Grand potential of free fermions on the PtS net at T = 1

The infinite PtS net has sites A, B, C and D in each cell (r₁,r₂,r₃). The bonds are A–B, A–B(−1,0,0), A–D(0,0,−1), A–D(−1,0,−1), B–C, B–C(0,−1,0), C–D, C–D(0,1,0) and their translates, where a bare letter means cell 0. Spinless fermions hop with the one-particle matrix h, whose elements are −1 on every bond, with site energies 1 on A, C and −1 on B, D measured from the chemical potential. With Boltzmann's constant 1, bound W = −T ln 2 − Ω, where Ω is the grand potential per site.

Bounds are rounded outwards (lower ones down, upper ones up), and the gaps between them come from the printed numbers.

Over h's eigenvalues ε, Ω = ⟨ε⟩/2 − T⟨ln 2cosh(ε/2T)⟩. So W is the mean of g(x) = ln cosh((1/2)√x) over the spectrum of x = h². As a sum of T ln(1 + x/ν²) over Matsubara frequencies ν, g has derivatives of alternating sign. The largest absolute row sum of h is 5, so x ≤ 25. The site energies anticommute with the hopping, so x ≥ 1.

Summing the squares in a row of hᵏ gives the diagonal of h²ᵏ.
h²: 5×1² = 5; h⁴: 5² + 2×2² + 8×1² = 41; h⁶: 4×9² + 5² + 10×2² + 24×1² = 413; h⁸: 41² + 2×24² + 8×14² + 6×4² + 28×2² + 8×1² = 4617.

For k = 0, 1, …, the moments mₖ = ⟨xᵏ⟩ begin 1, 5, 41, 413, 4617, 55405, 702113, 9290293. The means of (25 − x)xᵏ begin 20, 84, 612, 5708, 60020, 683012. Those of (x − 1)xᵏ begin 4, 36, 372, 4204, 50788, 646708, and with both factors 64, 528, 5096, 54312.

A Gauss, Radau or Lobatto rule replaces the spectrum by a few weighted nodes with the same moments up to order K, fixing none, one or both ends of x's range as nodes. The others are the roots of a polynomial that is orthogonal under the weight which vanishes at those ends. The rule integrates a Hermite interpolant of g, whose remainder has one sign, so rules with a node at 1 give lower bounds and the others upper bounds.
K = 1: Lobatto gives (5/6) g(1) + (1/6) g(25) ≈ 0.100 + 0.302, so W ≥ 0.402.
   Gauss gives g(5), so W ≤ 0.527.
K = 2: Radau gives (1/2) g(1) + (1/2) g(9) ≈ 0.0601 + 0.4277, so W ≥ 0.487.
   Radau gives (25/26) g(21/5) + (1/26) g(25) ≈ 0.4353 + 0.0698, so W ≤ 0.506.
K = 3: Lobatto gives (27/58) g(1) + 0.5270 g(33/4) + (1/134) g(25) ≈ 0.0559 + 0.4206 + 0.0135, so W ≥ 0.4900.
   Gauss, from the roots of x² − 13x + 24, gives 0.6756 g((13 − √73)/2) + 0.3244 g((13 + √73)/2) ≈ 0.1729 + 0.3195, so W ≤ 0.4924.
K = 4: Radau, from the roots of 6x² − 107x + 405, gives (29/76) g(1) + 0.438476 g(5.45156) + 0.1799455 g(12.3818) ≈ 0.04583 + 0.24848 + 0.19712, so W ≥ 0.49143.
   Radau, from the roots of 162x² − 1961x + 3279, gives 0.633823 g(2.00381) + 0.3640871 g(10.10113) + (29/13876) g(25) ≈ 0.147041 + 0.341070 + 0.003790, so W ≤ 0.49191.
K = 5: Lobatto, from the roots of 148x² − 2454x + 8461, gives 0.363255 g(1) + 0.413944 g(4.88993) + 0.222216577 g(11.6911498) + 0.00058485 g(25) ≈ 0.0436322 + 0.2137905 + 0.2330345 + 0.0010607, so W ≥ 0.491517.
   Gauss, from the roots of 58x³ − 1324x² + 7961x − 9475, gives 0.52912179 g(1.5736190) + 0.37396201 g(7.6070819) + 0.096916198 g(13.646885) ≈ 0.097895 + 0.279493 + 0.114216, so W ≤ 0.491604.
K = 6: Radau, from the roots of 695x³ − 18569x² + 143613x − 296045, gives 0.30694162 g(1) + 0.32428251 g(3.285485) + 0.30991644 g(8.955773) + 0.058859429 g(14.47673) ≈ 0.036868 + 0.118152 + 0.264080 + 0.072473, so W ≥ 0.491573.
   Radau, from the roots of 67075x³ − 1458157x² + 8322921x − 9479869, gives 0.5111538 g(1.51139) + 0.3656777 g(7.150907) + 0.1230126 g(13.0769) + 0.0001559059 g(25) ≈ 0.091038 + 0.259852 + 0.140417 + 0.000283, so W ≤ 0.491590.

Gaps are relative to the last row's midpoint, W ≈ 0.492.
K | W ≥ | W ≤ | gap/W
6 | 0.491573 | 0.491590 | 0.0035%
7 | 0.4915758 | 0.4915789 | 0.00063%
8 | 0.49157768 | 0.49157832 | 0.00013%
9 | 0.49157779 | 0.49157792 | 2.6×10⁻⁵%
These rules and 14 exact moments took 0.5 s. The high-temperature series begins 5/8 − 41/192 + 413/2880 − 8721/71680 ≈ 0.4332. At K = 8, knowing only x ≤ 50 gives W ≤ 0.49157855, and having no ceiling W ≤ 0.49157887, which multiply the gap by 1.4 and 1.9. A floor of 0 in place of 1 gives W ≥ 0.49157744, which multiplies it by 1.4.

The derivatives of ½√x tanh(√x/2T) and of √x alternate too. At K = 9, the first gives the energy −0.8089077 ≤ ⟨H − μN⟩ ≤ −0.8089061 per site, hence for the entropy s = (⟨H − μN⟩ − Ω)/T, 0.3758172 ≤ s ≤ 0.3758191. The second gives −1.02430 ≤ Ω ≤ −1.02391 at T = 0.